Temple's bound for an excited level of H₆⁵⁺ as a piece of the face-centred cubic lattice

Nuclei 1–6, each of charge 1, are fixed at (0,1,2), (1,0,0), (1,1,1), (2,2,1), (2,3,0) and (3,2,2), in units of 2.5/√2. An electron in ℝ³, at distances r₁, …, r₆ from them, has H = −½Δ − 1/r₁ − … − 1/r₆ in atomic units. We enclose the lowest level E that transforms like x+y under D₂, about the centroid, from a trial function's mean ⟨H⟩ and variance σ².

Bounds are rounded outwards (lower ones down, upper ones up), and gaps come from the printed numbers. Each basis's ⟨H⟩ and Eckart's numerator are rounded up, and ρ and Eckart's denominator down.

The point group D₂ makes the sites within {1,2,5,6} and {3,4} equivalent. The distances, which the sums use unrounded, are
site | to 1 | to 2 | to 3 | to 4 | to 5 | to 6 | others' charge/distance, summed
1 | 0 | 4.33 | 2.5 | 4.33 | 6.12 | 5.59 | 1.20
3 | 2.5 | 2.5 | 0 | 2.5 | 4.33 | 4.33 | 1.66

All trial functions below have E's symmetry. If ρ is at most the next level of that symmetry, then ⟨(H−E)(H−ρ)⟩ ≥ 0, so E ≥ ⟨H⟩ − σ²/(ρ − ⟨H⟩) once ⟨H⟩ < ρ. Birman–Schwinger with N Sturmian shells on each of the 6 sites and a bounded tail certifies these floors under the first three such levels:
N | lowest | second | third | time
2 | −3.58 | −3.53 | −2.48 | 10 ms
4 | −2.27 | −2.02 | −1.42 | 20 ms
6 | −2.06 | −1.63 | −1.19 | 40 ms
8 | −2.03 | −1.53 | −1.17 | 90 ms
12 | −2.02 | −1.49 | −1.16 | 1.1 s
13 | −2.012 | −1.482 | −1.159 | 1.8 s
So take ρ = −1.49.

As a first trial function u, add up
3e^(−0.8rᵢ²) + 2e^(−5rᵢ²) for i = 1,2, and its negative for i = 5,6;
6e^(−0.15rᵢ²) + 10e^(−0.8rᵢ²) + 5e^(−5rᵢ²) for i = 3, and its negative for i = 4.
With T = −½Δ and V = T − H, normalized u has ⟨T⟩ = 0.678, ⟨V⟩ = 2.660, ‖Tu‖² = 1.361, 2⟨Tu,Vu⟩ = 5.451 and ⟨V²⟩ = 8.311. So ⟨H⟩ is in [−1.983, −1.982] and σ² = ‖Hu‖² − ⟨H⟩² ≈ 1.361 − 5.451 + 8.311 − 3.931, from unrounded integrals, is at most 0.291, which gives E ≥ −1.983 − 0.291/0.492 ≥ −2.58.

Now give each site Gaussians with exponents 0.015×2.5ʲ, j = 0–32 for s, 0–16 for p, 0–7 for d and 2–5 for f, and keep their combinations of that symmetry; the interval integrals take 11 s. Temple uses the Ritz vector, and Lehmann's bound is Temple's maximized over the basis, which grows in j or in angular momentum, whichever gives the smaller σ². The split is the percentage of σ² within 0.1 of a site, from 0.1 to 1, and beyond 1 (uncertified).
basis | size | ⟨H⟩ | σ² ≤ | split | Temple | Lehmann | its gap/(−E)
s, j≤4 | 10 | −1.963 | 0.412 | 40/53/7 | −2.84 | −2.63 | 33%
s, j≤7 | 16 | −2.000 | 0.229 | 84/13/3 | −2.45 | −2.35 | 17%
s, j≤11 | 24 | −2.0016 | 0.0532 | 78/11/11 | −2.106 | −2.097 | 4.8%
s, j≤16 | 34 | −2.0016 | 0.0161 | 27/35/38 | −2.034 | −2.032 | 1.5%
sp, j≤16 | 102 | −2.0063 | 0.00651 | 65/13/22 | −2.019 | −2.018 | 0.58%
sp, j≤21 | 112 | −2.00632 | 0.00293 | 22/28/50 | −2.0120 | −2.0108 | 0.22%
spd, j≤21 | 176 | −2.00687 | 0.000579 | 76/8/16 | −2.0080 | −2.0080 | 0.056%
spd, j≤26 | 186 | −2.006877 | 0.000188 | 26/25/49 | −2.00725 | −2.00719 | 0.016%
spdf, j≤26 | 226 | −2.006895 | 6.01×10⁻⁵ | 73/11/16 | −2.00702 | −2.00701 | 0.0057%
spdf, j≤32 | 238 | −2.0068952 | 1.97×10⁻⁵ | 17/35/48 | −2.006934 | −2.006926 | 0.0015%
In the last row Temple's bound is 1.97×10⁻⁵/0.517 ≈ 3.8×10⁻⁵ under ⟨H⟩, and beats the Sturmian floor −2.012.

Raising the top exponent from 9.2 to 358 divides σ² by 4.3 and lifts Temple's bound by 0.34, while the unrounded ⟨H⟩ moves by 0.001. A missing cusp costs variance in proportion to (charge × ψ)² at the site. The best ψ has |ψ| = 0.15 at {1,2,5,6} and |ψ| = 0.42 at {3,4}, which, counting every site, predicts shares of 20% and 80%; within 0.1 of the sites, the row s, j≤7 has 19% and 81%.

Leaving out some of the 238 functions moves the two unrounded bounds as follows:
left out | ⟨H⟩ rises by | Lehmann falls by
j>11 | 4.3×10⁻⁶ | 0.069
exponents up to 0.0375 | 4.0×10⁻⁸ | 3.0×10⁻⁷
p | 0.00039 | 0.0047
d | 0.00040 | 0.0024
f | 1.7×10⁻⁵ | 0.00019
those on {1,2,5,6} | 0.016 | 0.012
those on {3,4} | 0.071 | 0.040

The second level's floor from N = 4, −2.02, is under E itself and can't serve as ρ. With ρ = −1.63 from N = 6, Temple's last gap would be 5.2×10⁻⁵ in place of 3.8×10⁻⁵. Lehmann's method with two levels under ρ = −1.16 gives E ≥ −2.006914. Its floor for the second level of this symmetry, with the second Ritz value, puts that level in [−1.470533, −1.470494], which is [0.536362, 0.536420] above E. By Eckart's inequality, at most (⟨H⟩ − E)/(ρ − E) ≤ 1.9×10⁻⁵/0.516 ≤ 3.7×10⁻⁵ of the last Ritz vector's squared norm lies outside the true state. Altogether −2.006914 ≤ E ≤ −2.0068952.